Bounds without integrals for a particle on the 3-sphere

(a) A particle on the unit 3-sphere has H = −∇² + V with V = 2 cos²θ − cos⁴θ (ħ²/2m = 1), where θ is the angle from a pole. E₀ is its lowest energy. Enclose E₀ between the extremes of local energies.
(b) As in (a), with V = 2 cos²θ − 2 cos⁴θ.
(c) As in (a), with V = 2 cos²θ − 10 cos⁴θ.

Bounds are rounded outwards (lower ones down, upper ones up). Gaps and percentages come from the rounded numbers as printed.

(a) The ground state has no node, so work among functions of θ alone. Here ∇²ψ = ψ″ + 2ψ′ cot θ, with weight sin²θ. With c = cos θ ∈ [−1, 1], V = 2c² − c⁴.

The positive function φ = exp(−∫W dθ) has the local energy U = Hφ/φ = V + div W − W², where div W = W′ + 2W cot θ. Barta's inequality gives E₀ ≥ inf U. If φ has finite energy, its energy is an average of U, so E₀ ≤ sup U too.

With W = ac sin θ, U = (a² − 1)c⁴ + (−a² + 4a + 2)c² − a, and inf U is largest near a = −0.250. For W = −(c/4) sin θ,
  div W = 1/4 − c² and W² = c²/16 − c⁴/16
  U = −15c⁴/16 + 15c²/16 + 1/4
  U − 1/4 = 15c²/16 − 15c⁴/16 = (15/16)c²(1 − c²) ≥ 0
so E₀ ≥ 1/4 = 0.25.

The same form can make sup U small instead. For W = −(c/3) sin θ,
  div W = 1/3 − 4c²/3 and W² = c²/9 − c⁴/9
  U = −8c⁴/9 + 5c²/9 + 1/3
  121/288 − U = 8c⁴/9 − 5c²/9 + 25/288 = (8/9)(c² − 5/16)² ≥ 0
so E₀ ≤ 121/288 < 0.421. Here φ is smooth and bounded.

So 0.250 ≤ E₀ ≤ 0.421, a gap of 47% of the zero-point energy. Numerically (uncertified) E₀ ≈ 0.3630. On the same scale the lower bound misses it by 31%, and the upper by 16%.

(b) With c = cos θ ∈ [−1, 1], V = 2c² − 2c⁴.

With W = (bc³ + ac) sin θ, U = b²c⁸ + (2ab − b²)c⁶ + (a² − 2ab + 6b − 2)c⁴ + (−a² + 4a − 3b + 2)c² − a, and inf U is largest near a = −0.249 and b = 0.330. For W = (c³/3 − c/4) sin θ,
  div W = 2c⁴ − 2c² + 1/4 and W² = −c⁸/9 + 5c⁶/18 − 11c⁴/48 + c²/16
  U = c⁸/9 − 5c⁶/18 + 11c⁴/48 − c²/16 + 1/4
  U − 211/864 = c⁸/9 − 5c⁶/18 + 11c⁴/48 − c²/16 + 5/864 = (1/9)(c⁴ − 5c²/4 + 1/5)² + (1/90)(c² − 5/16)² + 89/345600 ≥ 0
so E₀ ≥ 211/864 > 0.2442.

The same form can make sup U small instead. For W = (c³/3 − c/4) sin θ,
  div W = 2c⁴ − 2c² + 1/4 and W² = −c⁸/9 + 5c⁶/18 − 11c⁴/48 + c²/16
  U = c⁸/9 − 5c⁶/18 + 11c⁴/48 − c²/16 + 1/4
  1/4 − U = −c⁸/9 + 5c⁶/18 − 11c⁴/48 + c²/16 = (1/9)c²(1 − c²)(c² − 3/4)² ≥ 0
so E₀ ≤ 1/4 = 0.25. Here φ is smooth and bounded.

So 0.2442 ≤ E₀ ≤ 0.2500, a gap of 2.3% of the zero-point energy. Numerically (uncertified) E₀ ≈ 0.24740. On the same scale the lower bound misses it by 1.3%, and the upper by 1.1%.

(c) With c = cos θ ∈ [−1, 1], V = 2c² − 10c⁴.

With W = ac sin θ, U = (a² − 10)c⁴ + (−a² + 4a + 2)c² − a, and inf U is largest near a = 2.00. For W = 2c sin θ,
  div W = 8c² − 2 and W² = 4c² − 4c⁴
  U = −6c⁴ + 6c² − 2
  U + 2 = 6c² − 6c⁴ = 6c²(1 − c²) ≥ 0
so E₀ ≥ −2.

The same form can make sup U small instead. For W = 2c sin θ,
  div W = 8c² − 2 and W² = 4c² − 4c⁴
  U = −6c⁴ + 6c² − 2
  −1/2 − U = 6c⁴ − 6c² + 3/2 = 6(c² − 1/2)² ≥ 0
so E₀ ≤ −1/2 = −0.5. Here φ is smooth and bounded.

With W = (bc³ + ac) sin θ, U = b²c⁸ + (2ab − b²)c⁶ + (a² − 2ab + 6b − 10)c⁴ + (−a² + 4a − 3b + 2)c² − a, and inf U is largest near a = 1.20 and b = 1.28. For W = (13c³/10 + 6c/5) sin θ,
  div W = 39c⁴/5 + 9c²/10 − 6/5 and W² = −169c⁸/100 − 143c⁶/100 + 42c⁴/25 + 36c²/25
  U = 169c⁸/100 + 143c⁶/100 − 97c⁴/25 + 73c²/50 − 6/5
  U + 6/5 = c²(c² − 2/3)²(169c²/100 + 6427/3900) + (1323/650)c²(c² − 113/189)² ≥ 0
so E₀ ≥ −6/5 = −1.2.

The same form can make sup U small instead. For W = (c³ + 4c/3) sin θ,
  div W = 6c⁴ + 7c²/3 − 4/3 and W² = −c⁸ − 5c⁶/3 + 8c⁴/9 + 16c²/9
  U = c⁸ + 5c⁶/3 − 44c⁴/9 + 23c²/9 − 4/3
  −77/81 − U = −c⁸ − 5c⁶/3 + 44c⁴/9 − 23c²/9 + 31/81 = (c² − 1/3)²[(1 − c²)(c² + 10/3) + 1/9] ≥ 0
so E₀ ≤ −77/81 < −0.950. Here φ is smooth and bounded.

So −1.200 ≤ E₀ ≤ −0.950, a gap of 3.6% of the zero-point energy (6.90). Numerically (uncertified) E₀ ≈ −1.1005. On the same scale the lower bounds −2.000 and −1.200 miss it by 13% and 1.4%, and the upper bounds −0.500 and −0.950 by 8.7% and 2.2%.